Glauber dynamics of the Ising ferromagnet in a field on the square lattice

Every site of the square lattice (each site has 4 neighbours) has a spin + or −. A configuration's weight has a factor 3/2 per bond with equal spins and 5 per +. At rate 1 each site is redrawn given the rest. Bound the generator's least nonzero decay rate Δ, for all large periodic systems whose sides are multiples of 6 cells.

All bounds and ranges are rounded outwards (lower limits down, upper ones up). The percentage width comes from the printed bounds.

Dobrushin's bound. A one-site difference between two coupled copies heals at rate 1. It spreads to a neighbour no faster than its influence, the total variation by which it changes that neighbour's law. So Δ ≥ 1 − Σ influence. Throughout, outside neighbours are treated as independent, even if shared or adjacent, which only adds cases. A site's law, as one neighbour (the partner) changes, with one row for each value of its odds:
other neighbours | odds +:− without the partner | P(+) if the partner is +, − | influence
+++ | 135:8 | 405/421, 45/49 | 900/20629
++− | 15:2 | 45/49, 5/6 | 25/294
+−− | 10:3 | 5/6, 20/29 | 25/174
−−− | 40:27 | 20/29, 80/161 | 900/4669
With the largest influences rounded up, 1 − (4·0.1928) gives Δ ≥ 0.2288.

Pairs. Minus the generator is a sum H of projectors hₓ = 1 − (conditional average over site x), which commute unless adjacent, so H² ≥ H + Σ{h,h′} over bonds. Also {h,h′} ≥ −c(h + h′), with c the two sites' maximal correlation given the rest. The largest distinct values:
their odds without each other | joint weights | c²
40:27, 40:27 | [[1600,720], [720,729]] | 648000²/(2320·1449·2320·1449) = 0.03716
So the largest c equals the largest influence, and this gains nothing on Dobrushin.

The coefficient of h may depend on the other sites, which h leaves alone. An exact check shows {h,h′} + ah + a′h′ ≥ 0 with these a, listed by the site's odds without its partner, for partner +, −:
135:8 → 0.09, −0.04; 15:2 → 0.14, −0.04; 40:27 → 0.44, 0.09; 10:3 → 0.23, −0.02
Over its bonds, a site's a add up to 4·0.09 = 0.36 amid ++++; −0.04 + 3·0.14 = 0.38 amid +++−; −2·0.04 + 2·0.23 = 0.38 amid ++−−; 0.44 − 3·0.02 = 0.38 amid +−−−; 4·0.09 = 0.36 amid −−−−. The largest possible sum is 0.38, so Δ ≥ 0.62.

Clusters. A semidefinite program shares the products in H² among the bonds and the connected sets of k sites, so that each set's Σb{h,h′} + Σah is ≥ 0 for every boundary. Then Δ ≥ 1 − Σa, summed over the sets that contain a site.
k | shapes | boundary cases | Δ ≥ (each a constant) | Δ ≥ (each a depends on the neighbours) | unknowns in the latter | seconds
2 | 1 | 10 | 0.2289 | 0.641 | 8 | 0.01
3 | 1 | 40 | 0.293 | 0.712 | 27 | 0.04
4 | 3 | 149 | 0.375 | 0.763 | 61 | 0.7
5 | 4 | 663 | 0.463 | 0.791 | 153 | 29
Without the positive products of non-neighbours, k = 5 gives 0.695.

Upper bound. Δ ≤ ⟨H²⟩/⟨H⟩ for any test function. Take Σεₓuₓ, with u = 1, −1 on +, − and ε of one sign. With dₓ = hₓuₓ, the ratio is 1 + 2Σ_bonds Re(ε*ε′)⟨dd′⟩/Σ_sites |ε|²⟨d²⟩. Each average lies between its extremes over all boundary conditions of a surrounding patch:
patch | ⟨d²⟩ | ⟨dd′⟩ | Δ ≤
8 sites (0.01 s) | 0.173 to 0.268 | −0.0241 to −0.0085 | 0.874
10 sites (0.01 s) | 0.174 to 0.226 | −0.0179 to −0.0086 | 0.848
14 sites (0.02 s) | 0.175 to 0.197 | −0.0121 to −0.0087 | 0.824
20 sites (0.3 s) | 0.176 to 0.182 | −0.00979 to −0.0088 | 0.807
Per cell, the last is 1 + (−4·0.0088)/(0.182). So 0.791 ≤ Δ ≤ 0.807, a width of 2.0% of the upper bound.